The hyperfine ground state of a quantum dot with 180 nuclei

A spin 1/2, S₁, has H = Σ A S₁·I (model values, MHz) with 4 × ²⁷Al (I = 5/2, A = 40), 4 × ⁷⁵As (I = 3/2, A = 30), 4 × ⁷¹Ga (I = 3/2, A = 24), 6 × ⁷¹Ga (I = 3/2, A = 8), 12 × ⁷⁵As (I = 3/2, A = 6), 50 × ¹¹⁵In (I = 9/2, A = 5) and 100 × ⁷⁵As (I = 3/2, A = 3). Bound the lowest energy E₀.

Bounds are rounded outwards (lower ones down, upper ones up), term by term in the sums for δ and for the coupled state. Errors come from the printed bounds.

E₀ is at least the sum of the minima of H's parts, and for spins a ≤ b a dot product lies between −a(b+1) and ab. Nucleus by nucleus, E₀ ≥ −4×40×(1/2)×(5/2 + 1) − 4×30×(1/2)×(3/2 + 1) − 4×24×(1/2)×(3/2 + 1) − 6×8×(1/2)×(3/2 + 1) − 12×6×(1/2)×(3/2 + 1) − 50×5×(1/2)×(9/2 + 1) − 100×3×(1/2)×(3/2 + 1) = −1762.5.

Call the groups' total spins S₂ to S₈. A star of bonds has no sign problem, so by Perron–Frobenius the ground state has each at its largest size, K = 4×5/2 = 10 for S₂, 4×3/2 = 6 for S₃, 4×3/2 = 6 for S₄, 6×3/2 = 9 for S₅, 12×3/2 = 18 for S₆, 50×9/2 = 225 for S₇ and 100×3/2 = 150 for S₈. Lieb–Mattis gives its total spin, S = |10 + 6 + 6 + 9 + 18 + 225 + 150 − 1/2| = 847/2. The collinear state gives E₀ ≤ −(1/2)×(40×10 + 30×6 + 24×6 + 8×9 + 6×18 + 5×225 + 3×150) = −1239.5, and group by group E₀ ≥ −40×(1/2)×(10 + 1) − 30×(1/2)×(6 + 1) − 24×(1/2)×(6 + 1) − 8×(1/2)×(9 + 1) − 6×(1/2)×(18 + 1) − 5×(1/2)×(225 + 1) − 3×(1/2)×(150 + 1) = −1297.5.

Slice the couplings into nested layers, each with one coupling to a sum of spins S(…):
  10 S₁·S₂ ≥ −10×(1/2)×(10 + 1) = −55
  6 S₁·S(2,3) ≥ −6×(1/2)×(16 + 1) = −51
  16 S₁·S(2,3,4) ≥ −16×(1/2)×(22 + 1) = −184
  2 S₁·S(2,3,4,5) ≥ −2×(1/2)×(31 + 1) = −32
  S₁·S(2…6) ≥ −1×(1/2)×(49 + 1) = −25
  2 S₁·S(2…7) ≥ −2×(1/2)×(274 + 1) = −275
  3 S₁·S(2…8) ≥ −3×(1/2)×(424 + 1) = −637.5
So E₀ ≥ −1259.5.

For spin 1/2 and A > 0 the ground state has every group up and the central spin down, mixed with single flip-flops. Its energy is −ΣAK/2 − δ, where the secular equation reads δ = Σ A²K/(2ΣAK + 2δ − A). Here 2ΣAK = 4958 and A²K = 40²×10 = 16000, 30²×6 = 5400, 24²×6 = 3456, 8²×9 = 576, 6²×18 = 648, 5²×225 = 5625, 3²×150 = 1350. The right side falls with δ, so upper and lower bounds alternate, starting from half the largest A:
  δ ≤ 20 gives δ ≥ 16000/4958 + 5400/4968 + 3456/4974 + 576/4990 + 648/4992 + 5625/4993 + 1350/4995 ≥ 3.227 + 1.086 + 0.694 + 0.115 + 0.129 + 1.126 + 0.27 = 6.647
  δ ≥ 6.647 gives δ ≤ 16000/4931.294 + 5400/4941.294 + 3456/4947.294 + 576/4963.294 + 648/4965.294 + 5625/4966.294 + 1350/4968.294 ≤ 3.245 + 1.093 + 0.699 + 0.117 + 0.131 + 1.133 + 0.272 = 6.69
So E₀ ≥ −(4958/4 + 6.69) = −1246.19, and E₀ ≤ −1246.147.

From above, couple spins of sizes a and b to c (a ⊗ b → c), step by step. In a coupled state Sᵢ acts as gᵢS(X) (projection theorem), with g = 1 at first. Joining X to Y adds the energy G times the product S(X)·S(Y), where G = Σ A gᵢgⱼ over the bonds between them:
  Align S(2…8) to 424: g = 3/212 for spin 6, 9/424 for spin 9, 5/212 for spin 10, 9/212 for spin 18, 75/212 for spin 150 and 225/424 for spin 225.
  S₁ with S(2…8), 1/2 ⊗ 424 → 847/2: product (179775.75 − 0.75 − 180200)/2 = −212.5, G = 40×(5/212) + 30×(3/212) + 24×(3/212) + 8×(9/424) + 6×(9/212) + 5×(225/424) + 3×(75/212) = 2479/424, energy < −1242.4.
So E₀ ≤ −1242.4, with S = 847/2.

Diagonalizing 8 states certifies −1246.1868 ≤ E₀ ≤ −1246.1867 MHz. Measured from the upper end, and relative to the 6.6867 that it gains below the collinear state, the errors are 7721% for nuclei, 767% for groups, 199% for layers, 0.049% for δ's lower bound on E₀ and 57% for the coupled state. At total Sᶻ = 847/2, ⟨Sᶻ⟩ ≈ −0.497 for S₁, 9.999 for S₂, 6.000 for S₃, 6.000 for S₄, 9.000 for S₅, 18.000 for S₆, 225.000 for S₇ and 150.000 for S₈, which add up to it apart from rounding.